Building the Kantorovich potential of three electrons on 8 sites of a triangular lattice

A finite lattice model has three electrons, at most one per site. Along two unit vectors at 60°, the sites are A (3,0), B (2,1), C (3,1), D (0,2), E (1,2), F (2,2), G (3,2), H (1,3):

      A
     B C
  D E F G
     H

The Coulomb pair energy 60/r is rounded to w = 60, 35, 30, 23, 20 at squared distances r² = 1, 3, 4, 7, 9. The mean occupations are ρ = A 0.2, B 0.4, C 0.2, D 0.4, E 0.6, F 0.2, G 0.8, H 0.2. A plan is a mixture of configurations (lists of occupied sites) with these means, and V is the least mean repulsion of any plan. No quantum state with these occupations has less.

The pair energies are
   B  C  D  E  F  G  H
A 60 60 23 30 35 30 23
B    60 35 60 60 35 35
C       23 35 60 60 30
D          60 30 20 35
E             60 30 60
F                60 60
G                   35

Given any potential u on the sites, call a configuration's repulsion minus its sum of u its net energy. If c is the lowest of the 56 net energies, averaging gives V ≥ c + Σ u_i ρ_i. Start from the Fermi–Amaldi potential, 2/3 of Σ_{j≠i} w_ij ρ_j, rounded: u = A 66, B 81, C 88, D 59, E 73, F 101, G 51, H 76. The lowest is ADF, with c = 88 − 66 − 59 − 101 = −138, so V ≥ −138 + 206.8 = 68.8.

If every lowest configuration has at most k electrons in a set S, but ρ(S) > k, raising u on S by δ gains δ(ρ(S) − k), until a fuller configuration ties. Each step scans many sets for an S with a large gain. It lists the configurations that are lowest, then one that ties with them soonest and its present net energy.
1. S = EG has ρ = 1.4 but gets none from ADF. AEG has 2 there, at 90 − 66 − 73 − 51 = −100, so δ = 38/2 = 19. Now u = (66, 81, 88, 59, 92, 101, 70, 76), c = −138, V ≥ 95.4.
2. S = BDEFGH has ρ = 2.6 but gets 2 from ADF, AEG. BGH has 3 there, at 105 − 81 − 70 − 76 = −122, so δ = 16. Now u = (66, 97, 88, 75, 108, 117, 86, 92), c = −170, V ≥ 105.
3. S = BCDE has ρ = 1.6 but gets 1 from ADF, AEG, BGH. BDG has 2 there, at 90 − 97 − 75 − 86 = −168, so δ = 2. Now u = (66, 99, 90, 77, 110, 117, 86, 92), c = −172, V ≥ 106.2.
4. S = BCE has ρ = 1.2 but gets at most 1 from ADF, AEG, BDG, BGH. BEG has 2 there, at 125 − 99 − 110 − 86 = −170, so δ = 2. Now u = (66, 101, 92, 77, 112, 117, 86, 92), c = −174, V ≥ 106.6.
5. S = DEFGH has ρ = 2.2 but gets 2 from AEG, BDG, BEG, BGH. DFG has 3 there, at 110 − 77 − 117 − 86 = −170, so δ = 4. Now u = (66, 101, 92, 81, 116, 121, 90, 96), c = −182, V ≥ 107.4.
6. S = C has ρ = 0.2 but gets none from AEG, BDG, BEG, BGH, DFG. CDF has 1 there, at 113 − 92 − 81 − 121 = −181, so δ = 1. Now u = (66, 101, 93, 81, 116, 121, 90, 96), c = −182, V ≥ 107.6.

The lowest configurations can now be mixed into ρ, and such a plan attains the bound:
probability | configuration | repulsion | sum of u
0.4 | BEG | 60 + 35 + 30 = 125 | 307
0.2 | AEG | 30 + 30 + 30 = 90 | 272
0.2 | CDH | 23 + 30 + 35 = 88 | 270
0.2 | DFG | 30 + 20 + 60 = 110 | 292
Hence V = 0.4·125 + 0.2·90 + 0.2·88 + 0.2·110 = 107.6, which is 47.4 below the mean field, Σ_{i<j} w_ij ρ_i ρ_j = 155. Relative to that 47.4, the gap was 82% initially, 26% after step 1, 3.0% after step 3 and 0.42% after step 5.

Since c doesn't depend on ρ, the same u is a tangent bound for every other density:
charge moved | tangent bound | exact | an optimal plan
0.2 from A to C | 107.6 + 0.2·27 = 113 | 114.6 | 0.4 BEG + 0.2 CDH + 0.2 CEG + 0.2 DFG
0.2 from F to B | 107.6 − 0.2·20 = 103.6 | 103.6 | 0.4 BEG + 0.2 AEG + 0.2 BDG + 0.2 CDH
0.2 from H to A | 107.6 − 0.2·30 = 101.6 | 101.6 | 0.4 AEG + 0.2 BDG + 0.2 BEG + 0.2 CDF
0.4 from G to H | 107.6 + 0.4·6 = 110 | 113.6 | 0.2 ADF + 0.2 BDH + 0.2 BEG + 0.2 CEH + 0.2 EGH